Supersymmetric fermions on a graph of six sites and eight bonds

Spinless fermions may not occupy both ends of a bond, and the bonds are 1–2, 1–3, 2–3, 2–4, 3–4, 3–5, 4–6, 5–6. Pᵢ projects on the states with all neighbours of i empty, and H = Σᵢ λᵢ²Pᵢ + Σ λᵢλⱼ(Pᵢc†ᵢcⱼPⱼ + h.c.), the second sum over bonds. Find the lowest eigenvalue E₀, and the particle numbers N at which it occurs, for
  (a) λ = (1, 1, 1, 1, 1, 1)
  (b) λ = (2, 1, 2, 1, 1, 1)
  (c) λ = (3, 3, 2, 1, 2, 2)
  (d) λ = (2, 3, 1, 1, 2, 3)

(a) Q = Σ λᵢcᵢPᵢ has Q² = 0 and QQ† + Q†Q = H. So H ≥ 0, and Q pairs every state of positive energy with one of the other parity. Counting configurations by N gives Witten's index 1 − 6 + 7 − 1 = 1, so E₀ = 0. With kets listing the occupied sites, created in ascending order, Q|i⟩ = λᵢ|∅⟩ and
  Q|14⟩ = −|1⟩ + |4⟩; Q|15⟩ = −|1⟩ + |5⟩; Q|16⟩ = −|1⟩ + |6⟩; Q|25⟩ = −|2⟩ + |5⟩; Q|26⟩ = −|2⟩ + |6⟩; Q|36⟩ = −|3⟩ + |6⟩; Q|45⟩ = −|4⟩ + |5⟩
  Q|145⟩ = |14⟩ − |15⟩ + |45⟩
On N = 1 to 3, Q has the ranks 1, 5, 1, whatever the λ, as rescaling each ket by the product of its λᵢ shows. A sector has as many zero-energy states as configurations, minus the ranks of Q into it and out of it. At N = 2 the number of zero-energy states is 7 − 5 − 1 = 1, namely |14⟩ + 2|15⟩ − 3|16⟩ − 3|25⟩ + 3|26⟩ + |45⟩. On that state Q gives the coefficients −1 − 2 + 3 on |1⟩, 3 − 3 on |2⟩, 1 − 1 on |4⟩, 2 − 3 + 1 on |5⟩, −3 + 3 on |6⟩, and Q† gives 1 − 2 + 1 on |145⟩. All these sums vanish. So E₀ = 0, and it occurs only at N = 2.

(b) Now
  Q|14⟩ = −|1⟩ + 2|4⟩; Q|15⟩ = −|1⟩ + 2|5⟩; Q|16⟩ = −|1⟩ + 2|6⟩; Q|25⟩ = −|2⟩ + |5⟩; Q|26⟩ = −|2⟩ + |6⟩; Q|36⟩ = −|3⟩ + 2|6⟩; Q|45⟩ = −|4⟩ + |5⟩
  Q|145⟩ = |14⟩ − |15⟩ + 2|45⟩
On N = 1 to 3, Q has the ranks 1, 5, 1. At N = 2 the number of zero-energy states is 7 − 5 − 1 = 1, namely |14⟩ + 5|15⟩ − 6|16⟩ − 12|25⟩ + 12|26⟩ + 2|45⟩. On that state Q gives the coefficients −1 − 5 + 6 on |1⟩, 12 − 12 on |2⟩, 2 − 2 on |4⟩, 10 − 12 + 2 on |5⟩, −12 + 12 on |6⟩, and Q† gives 1 − 5 + 4 on |145⟩. All these sums vanish. So E₀ = 0, and it occurs only at N = 2.

(c) Now
  Q|14⟩ = −|1⟩ + 3|4⟩; Q|15⟩ = −2|1⟩ + 3|5⟩; Q|16⟩ = −2|1⟩ + 3|6⟩; Q|25⟩ = −2|2⟩ + 3|5⟩; Q|26⟩ = −2|2⟩ + 3|6⟩; Q|36⟩ = −2|3⟩ + 2|6⟩; Q|45⟩ = −2|4⟩ + |5⟩
  Q|145⟩ = 2|14⟩ − |15⟩ + 3|45⟩
On N = 1 to 3, Q has the ranks 1, 5, 1. At N = 2 the number of zero-energy states is 7 − 5 − 1 = 1, namely 2|14⟩ + 13|15⟩ − 14|16⟩ − 14|25⟩ + 14|26⟩ + 3|45⟩. On that state Q gives the coefficients −2 − 26 + 28 on |1⟩, 28 − 28 on |2⟩, 6 − 6 on |4⟩, 39 − 42 + 3 on |5⟩, −42 + 42 on |6⟩, and Q† gives 4 − 13 + 9 on |145⟩. All these sums vanish. So E₀ = 0, and it occurs only at N = 2.

(d) Now
  Q|14⟩ = −|1⟩ + 2|4⟩; Q|15⟩ = −2|1⟩ + 2|5⟩; Q|16⟩ = −3|1⟩ + 2|6⟩; Q|25⟩ = −2|2⟩ + 3|5⟩; Q|26⟩ = −3|2⟩ + 3|6⟩; Q|36⟩ = −3|3⟩ + |6⟩; Q|45⟩ = −2|4⟩ + |5⟩
  Q|145⟩ = 2|14⟩ − |15⟩ + 2|45⟩
On N = 1 to 3, Q has the ranks 1, 5, 1. At N = 2 the number of zero-energy states is 7 − 5 − 1 = 1, namely |14⟩ + 4|15⟩ − 3|16⟩ − 3|25⟩ + 2|26⟩ + |45⟩. On that state Q gives the coefficients −1 − 8 + 9 on |1⟩, 6 − 6 on |2⟩, 2 − 2 on |4⟩, 8 − 9 + 1 on |5⟩, −6 + 6 on |6⟩, and Q† gives 2 − 4 + 2 on |145⟩. All these sums vanish. So E₀ = 0, and it occurs only at N = 2.